The best order of 4 unequal screened charges in a linear harmonic trap

4 classical particles move on the x axis: 2 of kind A (charge q = 1, trap energy 0.5x² − 0.5x) and 2 of kind B (charge q = 3, trap energy 1.5x² − 0.3x). A pair at distance r adds qq′ exp(−r)/r. Find the order in the ground state, and enclose its energy E₀.

Bounds, including the cost of other orders, are rounded outwards (lower ones down, upper ones up), and the closest rival's energy down and its slack up. Percentages come from the printed bounds.

In a fixed order each pair energy is convex in x′ − x, so it lies above its tangent at trial positions, a constant force qq′ e⁻ʳ(1 + r)/r². The particles then decouple. With G the net force on one from the others and the linear term, minimizing kx²/2 − Gx, where k = q, gives E ≥ E_trial − Σ (kx − G)²/(2k) for that whole order. Take BBAA at −1, 0.3, 1.4, 2.2. For each later particle, a row gives the distance, the pair energy and the force on that particle.
B₁ | 1.3, 1.887, 3.338 | 2.4, 0.113, 0.161 | 3.2, 0.038, 0.05
B₂ | 1.1, 0.908, 1.733 | 1.9, 0.236, 0.36
A₃ | 0.8, 0.562, 1.264
particle | G | kx | slack
B₁ | −3.249 | −3 | 0.010
B₂ | 1.545 | 0.9 | 0.069
A₃ | 1.13 | 1.4 | 0.036
A₄ | 2.174 | 2.2 | 0.00034
The rows' pair energies sum to 2.038 + 1.144 + 0.562, and the trap adds 3.445. The minimum for BBAA is therefore in [7.07, 7.19].

trial for BBAA | lower | upper | gap/E₀
equal spacing 1.1 from −0.95, matched to the equilibrium | 4.4 | 7.7 | 46%
equilibrium rounded to 0.1 | 7.07 | 7.19 | 1.7%
equilibrium rounded to 0.01 | 7.17342 | 7.17437 | 0.013%
equilibrium rounded to 0.001 | 7.174257 | 7.174278 | 0.00029%

The closest rival, BABA, taken at −1, 0, 0.9, 2.1, has the unbalanced forces −0.046, −0.24, 0.162, −0.076, so it can't go below its energy less its slack, 7.922 − 0.037 = 7.885. Certifying all 6 orders at their equilibria, in interval arithmetic, took under 0.01 s.
rank | order | spacings | E, at least
1 | BBAA | 1.34, 1.05, 0.80 | 7.174275
2 | BABA | 0.99, 0.92, 1.19 | 7.917
3 | ABBA | 1.07, 1.29, 1.20 | 8.083
4 | BAAB | 0.97, 0.62, 0.90 | 9.07
5 | ABAB | 1.07, 0.95, 0.93 | 9.16
6 | AABB | 0.74, 0.92, 1.29 | 9.60
The first equilibrium's energy is at most 7.174276. So 7.174275 ≤ E₀ ≤ 7.174276, and the ground state is BBAA. Any other order costs at least 0.74 more, about 10% of E₀.